Frustrating spins 1 on an elongated triangular pyramid

All 7 sites have spin s = 1. H = Σ J Sᵢ·Sⱼ over 12 bonds:
J = 1 on 1–4, 1–7, 2–5, 2–7, 3–6, 3–7
J = x on 1–2, 1–3, 2–3, 4–5, 4–6, 5–6
As x rises from 0, bound the first point x* at which the ground state's total spin changes.

Bounds are rounded outwards (lower ones down, upper ones up), and the intercepts and slopes of the states' lines are rounded up. Percentages come from the printed bounds.

Write H = A + xB. For x ≤ 0, Lieb–Mattis applies to the sublattices {1,2,3} and {4,5,6,7}, of spins 3×1 = 3 and 4×1 = 4, so S = 1. Let E be the lowest energy with S = 1, and F that of the other 7 sectors. Certified diagonalization (<0.1 s) gives, at x = 0:
S | multiplets | energy ≥ | slope ⟨B⟩ ≤
0 | 36 | −7.883 | 1.060
1 | 91 | −8.527 | 4.040
2 | 105 | −7.440 | 4.739
3 | 84 | −5.956 | 5.160
4 | 49 | −4.040 | 5.741
The 3 sectors left out have energy ≥ −1.763.

Split B into solvable pieces, with S(…) summing spins:
  0.5 S(1,2,3)² ≥ 0
  0.5 S(4,5,6)² ≥ 0
Subtract the squares' s(s+1) terms, 3×2 = 6. So B ≥ −6. By Weyl, F ≥ −7.883 − 6x while E's state at x = 0 gives E ≤ −8.526 + 4.04x, so x* ≥ 0.643/10.04 ≥ 0.0640.

E and F are concave, so they lie above their chords and below their states' lines ⟨A⟩ + x⟨B⟩. The spin holds while one of E's lines is under F's chords, and has changed once one of F's lines is under E's chords. A coarse scan first finds the spin changed at x = 0.5, so start there.
x = 0.5: E ≥ −8.044 with line −7.013 − 2.059x, and F ≥ −8.093 (S = 0) with line −7.121 − 1.942x.
  −8.526 + 4.04x minus F's chord is −0.643 at 0 and 1.587 at 0.5, so x* ≥ 0.5×0.643/2.23 ≥ 0.14.
  −7.121 − 1.942x minus E's chord is 1.406 at 0 and −0.048 at 0.5, so x* ≤ 0.5×1.406/1.454 ≤ 0.49.
x = 0.3: E ≥ −7.827 with line −7.876 + 0.168x, and F ≥ −7.82 (S = 0) with line −7.597 − 0.738x.
  [0, 0.3] is safe: at worst, where two of E's lines meet at 0.65/3.872, −7.84779 < −7.84775.
  −7.876 + 0.168x minus F's chord is −0.0056 at 0.3 and 0.301 at 0.5, so x* ≥ 0.3 + 0.2×0.0056/0.3066 ≥ 0.30.
  −7.121 − 1.942x minus E's chord is 0.1234 at 0.3 and −0.048 at 0.5, so x* ≤ 0.3 + 0.2×0.1234/0.1714 ≤ 0.45.
x = 0.4: E ≥ −7.88 with line −7.417 − 1.154x, and F ≥ −7.926 (S = 0) with line −7.374 − 1.377x.
  −7.876 + 0.168x minus F's chord is −0.0056 at 0.3 and 0.1172 at 0.4, so x* ≥ 0.3 + 0.1×0.0056/0.1228 ≥ 0.304.
  −7.597 − 0.738x minus E's chord is 0.0086 at 0.3 and −0.0122 at 0.4, so x* ≤ 0.3 + 0.1×0.0086/0.0208 ≤ 0.342.
x = 0.32: E ≥ −7.827 with line −7.785 − 0.128x, and F ≥ −7.836 (S = 0) with line −7.557 − 0.87x.
  −7.876 + 0.168x minus F's chord is −0.0056 at 0.3 and 0.01376 at 0.32, so x* ≥ 0.3 + 0.02×0.0056/0.01936 ≥ 0.3057.
  −7.557 − 0.87x minus E's chord is 0.009 at 0.3 and −0.0084 at 0.32, so x* ≤ 0.3 + 0.02×0.009/0.0174 ≤ 0.3104.
x = 0.308: E ≥ −7.8257 with line −7.8402 + 0.0475x, and F ≥ −7.8257 (S = 0) with line −7.5818 − 0.7914x.
  −7.8402 + 0.0475x minus F's chord is −0.00595 at 0.3 and 0.00013 at 0.308, so x* ≥ 0.3 + 0.008×0.00595/0.00608 ≥ 0.3078.
  −7.5818 − 0.7914x minus E's chord is 0.0001488 at 0.308 and −0.008048 at 0.32, so x* ≤ 0.308 + 0.012×0.0001488/0.0081968 ≤ 0.3083.

So 0.3078 ≤ x* ≤ 0.3083. The width is 0.16% of the lower end, and Weyl's bound reached 21% of that end. To first order in x, S = 0 would cross at (−7.883 + 8.527)/(4.04 − 1.06) ≈ 0.216. Classical spins start to cant near 0.127. Further diagonalization finds a ground state with S = 0 at x = 0.309 and 0.5; S = 1 at x = 1, 1.5, 2, 3, 5 and 10.